Three to six bosons with a Yukawa potential in two dimensions: energy bounds

N bosons move in the two-dimensional continuum at zero total momentum, with H = Σpᵢ²/2m + Σv(rᵢⱼ) and
v(r) = −8 exp(−r)/r.
Units are ħ = m = 1. Bound the ground-state energy E for N = 3 to 6, and decide which clusters are stable.

Bounds and ranges are rounded outwards (lower ends down, upper ends up), with pair levels rounded down, and ⟨h⟩ and its terms up. Percentages come from the printed numbers, and those after ≤ are rounded up.

Pair bounds. E is at least the number of pairs times the lowest level of h = −a∇² + v. Dropping each pair's overall motion gives a = 1/(N − 1); the Hall–Post identity Σ(pᵢ − pⱼ)² = NΣpᵢ² − (Σpᵢ)² drops nothing and gives a = 2/N. From above, exp(−Σrᵢⱼ²/2Ns) gives each pair ⟨h⟩ = a/2s + ⟨v⟩. Percentages are gaps to the best upper bound, relative to its size.

N = 3. With a = 0.5, E ≥ 3 × (−120.3) = −360.9 (47%); with a ≈ 0.6667, E ≥ 3 × (−88.4) = −265.2 (7.9%, 0.02 s). At s = 0.00444, E ≤ 3 × (75.08 − 142.79) = −203.13; a function of Σrᵢⱼ² reaches −232.65.

N = 4. With a ≈ 0.3333, E ≥ 6 × (−184.2) = −1105.2 (71%); with a = 0.5, E ≥ 6 × (−120.3) = −721.8 (12%, <0.01 s). At s = 0.00249, E ≤ 6 × (100.5 − 193.1) = −555.6; a function of Σrᵢⱼ² reaches −608.6.

N = 5. With a = 0.25, E ≥ 10 × (−248.2) = −2482.0 (86%); with a = 0.4, E ≥ 10 × (−152.2) = −1522.0 (14%, 0.02 s). At s = 0.00159, E ≤ 10 × (125.8 − 243.6) = −1178.0; a function of Σrᵢⱼ² reaches −1259.3.

N = 6. With a = 0.2, E ≥ 15 × (−312.1) = −4681.5 (96%); with a ≈ 0.3333, E ≥ 15 × (−184.2) = −2763.0 (16%, 0.02 s). At s = 0.00111, E ≤ 15 × (150.2 − 293.1) = −2143.5; a function of Σrᵢⱼ² reaches −2260.0.

Upper bounds from sums of K Gaussians exp(−Σcᵢⱼrᵢⱼ²), symmetrized as needed:
system | K | E ≤ | gap to the best lower bound | time
N = 3 | 1 | −203.1 | 25% | 0.01 s
N = 3 | 4 | −244.2 | 8.5% | 0.1 s
N = 3 | 12 | −245.8 | 7.9% | 0.3 s
N = 3 | 32 | −245.8 | 7.9% | 2.1 s
N = 4 | 1 | −556.6 | 26% | <0.01 s
N = 4 | 4 | −643.4 | 12% | 0.2 s
N = 4 | 10 | −645.5 | 12% | 1 s
N = 4 | 24 | −645.6 | 12% | 6.1 s
N = 5 | 1 | −1178 | 26% | 0.02 s
N = 5 | 2 | −1319 | 15% | 0.4 s
N = 5 | 6 | −1332 | 14% | 3.5 s
N = 5 | 14 | −1333 | 14% | 25 s
N = 6 | 1 | −2144 | 26% | 0.3 s
N = 6 | 2 | −2368 | 17% | 8.1 s
N = 6 | 4 | −2383 | 16% | 27 s
N = 6 | 7 | −2386 | 16% | 80 s
Temple's inequality is not used, as it needs ⟨H²⟩, which for this potential and these states diverges.

Uncertified moments, in h's lowest level / in the last trial state:
N | ⟨T⟩ | rms r | R: probability of r < R
3 | 287.1 / 267.9 | 0.1023 / 0.09959 | 0.022: 0.099 / 0.085; 0.07: 0.500 / 0.482; 0.2: 0.952 / 0.962
4 | 766.6 / 690.8 | 0.07667 / 0.07369 | 0.017: 0.104 / 0.082; 0.052: 0.495 / 0.468; 0.15: 0.952 / 0.967
5 | 1598 / 1410 | 0.06130 / 0.05850 | 0.013: 0.096 / 0.072; 0.042: 0.500 / 0.468; 0.12: 0.952 / 0.971
6 | 2878 / 2502 | 0.05107 / 0.04849 | 0.011: 0.099 / 0.071; 0.035: 0.500 / 0.464; 0.099: 0.950 / 0.971
Dividing ⟨h⟩'s excess by h's even-parity gap bounds the chance that a pair is outside that level: (−81.93 + 88.4)/83.7 ≤ 7.8% for N = 3, (−107.60 + 120.3)/112.5 ≤ 12% for N = 4, (−133.30 + 152.2)/141.1 ≤ 14% for N = 5 and (−159.06 + 184.2)/169.8 ≤ 15% for N = 6.

Results. Two particles have energy in [−56.472, −56.471]. For N = 3, −265.2 ≤ E ≤ −245.8: it is 189 to 209 below its lowest break-up threshold. For N = 4, −721.8 ≤ E ≤ −645.6: it is 380 to 476 below its lowest break-up threshold. For N = 5, −1522.0 ≤ E ≤ −1333: it is 611 to 877 below its lowest break-up threshold. For N = 6, −2763.0 ≤ E ≤ −2386: it is 864 to 1430 below its lowest break-up threshold.